Building a superpotential for a cored logarithmic potential, one function at a time

In the continuum in three dimensions, H = −∇² + V(r) (ħ = 1, mass ½), with V(r) = 2 ln(1 + r²). Bound the lowest level E with ℓ = 0 and with ℓ = 1 by factorizing H. Errors are relative to the kinetic energy.

Bounds are rounded outwards (lower ones down, upper ones up). Errors come from the printed numbers, unless stated otherwise.

For ℓ = 0 and any φ(r), let A = d/dr − 1/r + φ. On reduced radial functions H = A†A + L, where L = V + φ′ + 2φ/r − φ², so E ≥ inf L (Barta), as A†A ≥ 0. If the solution of Au = 0 has a finite norm and energy, it gives the upper bound ⟨L⟩. Maximizing inf L is a convex problem. Of 27 candidate terms, each step adds the one that does best and can be rounded and proved in interval arithmetic, with near ties going to the shorter formula. A few of the others, picked by rank, are compared with it, using unrounded and uncertified optima. The tables give each step's bounds, L at a few radii, and the time to round and prove the lower bound. Errors are measured from the middle of the node count's interval.

1. Alone, r/√(4 + r²) leaves an error of 5.5%. Using r e^(−0.2r) instead would make it 1.1 times as large, and using r/(4 + r²) instead would make it 3.6 times as large. With φ = 1.995r/√(4 + r²), L = 2 ln(1 + r²) + 5.985/√(4 + r²) − 3.980025r²/(4 + r²) − 1.995r²/(4 + r²)^(3/2) ≥ 2.991, tightest at r ≈ 0 and 2.0. Here u = r exp(−1.995√(4 + r²)).
2. Adding r e^(−2r) removes 71% of the error. That gain would be 98% as large with r/(0.25 + r²), 92% with e^(−r) and 77% with 1/r. With φ = 1.93r/√(4 + r²) + 0.1r e^(−2r), L = 2 ln(1 + r²) + 5.79/√(4 + r²) − 3.7249r²/(4 + r²) − 1.93r²/(4 + r²)^(3/2) + 0.3e^(−2r) − 0.2r e^(−2r) − 0.386r²e^(−2r)/√(4 + r²) − 0.01r²e^(−4r) ≥ 3.035, tightest at r ≈ 0.52 and 1.6. Here u = r exp(−1.93√(4 + r²) + 0.025e^(−2r) + 0.05r e^(−2r)).
3. Adding r e^(−0.25r²) removes 34% of the error. That gain would be 96% as large with r/√(25 + r²), under 1% with 1/√r and under 1% with a constant. With φ = 2.02r/√(4 + r²) + 0.2r e^(−2r) − 0.0607r e^(−0.25r²), φ′ = 8.08/(4 + r²)^(3/2) + 0.2(1 − 2r)e^(−2r) + 0.03035(r² − 2)e^(−0.25r²) and L ≥ 3.041, tightest at r ≈ 0.79 and 1.8.
4. Adding r e^(−r) removes 84% of the error. That gain would be 94% as large with r e^(−r²). With φ = 2.025r/√(4 + r²) − 0.23r e^(−2r) − 0.1964r e^(−0.25r²) + 0.4314r e^(−r), φ′ = 8.1/(4 + r²)^(3/2) + 0.23(2r − 1)e^(−2r) + 0.0982(r² − 2)e^(−0.25r²) + 0.4314(1 − r)e^(−r) and L ≥ 3.051, tightest at r ≈ 2.0.
5. Adding r/√(25 + r²) removes 68% of the error. That gain would be 84% as large with r e^(−0.5r). With φ = 0.95r/√(4 + r²) − 0.286r e^(−2r) − 0.038r e^(−0.25r²) + 0.5308r e^(−r) + 1.67886r/√(25 + r²), φ′ = 3.8/(4 + r²)^(3/2) + 0.286(2r − 1)e^(−2r) + 0.019(r² − 2)e^(−0.25r²) + 0.5308(1 − r)e^(−r) + 41.9715/(25 + r²)^(3/2) and L ≥ 3.05227, tightest at r ≈ 0.77, 1.6 and 2.7.

A validated node count gives 3.05286254 < E < 3.05286256, with a kinetic energy near 1.13.
step | lower | error | upper | error | L(0.2) | L(0.69) | L(1.2) | L(1.9) | L(3) | time
1 | 2.991 | 5.5% | 3.05318 | 0.028% | 3.007 | 3.084 | 3.070 | 2.995 | 3.127 | 20 ms
2 | 3.035 | 1.6% | 3.05366 | 0.071% | 3.082 | 3.041 | 3.045 | 3.043 | 3.259 | 60 ms
3 | 3.041 | 1.0% | 3.05304 | 0.016% | 3.206 | 3.043 | 3.047 | 3.042 | 3.140 | 80 ms
4 | 3.051 | 0.16% | 3.052924 | 0.0054% | 3.0586 | 3.0511 | 3.0511 | 3.0511 | 3.0930 | 0.2 s
5 | 3.05227 | 0.052% | 3.05286288 | 0.000029% | 3.06285 | 3.05239 | 3.05255 | 3.05245 | 3.05272 | 0.2 s

Refitting without one term multiplies the final unrounded error by 38 (r/√(4 + r²)), 11 (r e^(−2r)), 2.2 (r e^(−0.25r²)), 14 (r e^(−r)) and 3.1 (r/√(25 + r²)). At step 3 the dual optimum (uncertified), the lowest-energy distribution that these terms can't rule out, puts probabilities 0.51 and 0.49 at r ≈ 0.725 and 1.88. Its ⟨r⟩ ≈ 1.29 and ⟨V⟩ ≈ 1.91 compare with the true 1.29 and 1.92.

For ℓ = 1, L = V + φ′ + 4φ/r − φ².

1. Alone, r e^(−0.2r) leaves an error of 3.8%. Using r/√(4 + r²) instead would make it about the same, and using r/(4 + r²) instead would make it 5.9 times as large. With φ = 0.947r e^(−0.2r), L = 2 ln(1 + r²) + 4.735e^(−0.2r) − 0.1894r e^(−0.2r) − 0.896809r²e^(−0.4r) ≥ 4.459, tightest at r ≈ 0.57 and 3.0.
2. Adding r e^(−0.04r²) removes 91% of the error. That gain would be 87% as large with r/(1 + r²). With φ = 1.3r e^(−0.2r) − 0.2883r e^(−0.04r²), L = 2 ln(1 + r²) + 6.5e^(−0.2r) − 0.26r e^(−0.2r) − 1.4415e^(−0.04r²) + 0.023064r²e^(−0.04r²) − 1.69r²e^(−0.4r) + 0.74958r²e^(−0.04r(5 + r)) − 0.08311689r²e^(−0.08r²) ≥ 4.5108, tightest at r ≈ 1.2 and 2.2.
3. Adding r e^(−0.5r) removes 49% of the error. That gain would be 99% as large with r/√(25 + r²). With φ = 1.397r e^(−0.2r) − 0.349r e^(−0.04r²) − 0.0327r e^(−0.5r), φ′ = 0.2794(5 − r)e^(−0.2r) + 0.01396(2r² − 25)e^(−0.04r²) + 0.01635(r − 2)e^(−0.5r) and L ≥ 4.5132, tightest at r ≈ 1.2 and 2.4.

A validated node count gives 4.51572 < E < 4.51573, with a kinetic energy near 1.49.
step | lower | error | upper | error | L(0.5) | L(1.2) | L(1.9) | L(2.7) | L(4) | time
1 | 4.459 | 3.8% | u ∉ L² | – | 4.461 | 4.531 | 4.534 | 4.471 | 4.557 | 20 ms
2 | 4.5108 | 0.33% | u ∉ L² | – | 4.5902 | 4.5112 | 4.5118 | 4.5145 | 4.5668 | 50 ms
3 | 4.5132 | 0.17% | u ∉ L² | – | 4.5991 | 4.5133 | 4.5143 | 4.5140 | 4.5178 | 0.1 s

At step 3 the dual optimum (uncertified), the lowest-energy distribution that these terms can't rule out, puts probabilities 0.423, 0.560 and 0.017 at r ≈ 1.20, 2.42 and 4.74. Its ⟨r⟩ ≈ 1.94 and ⟨V⟩ ≈ 3.02 compare with the true 1.95 and 3.03.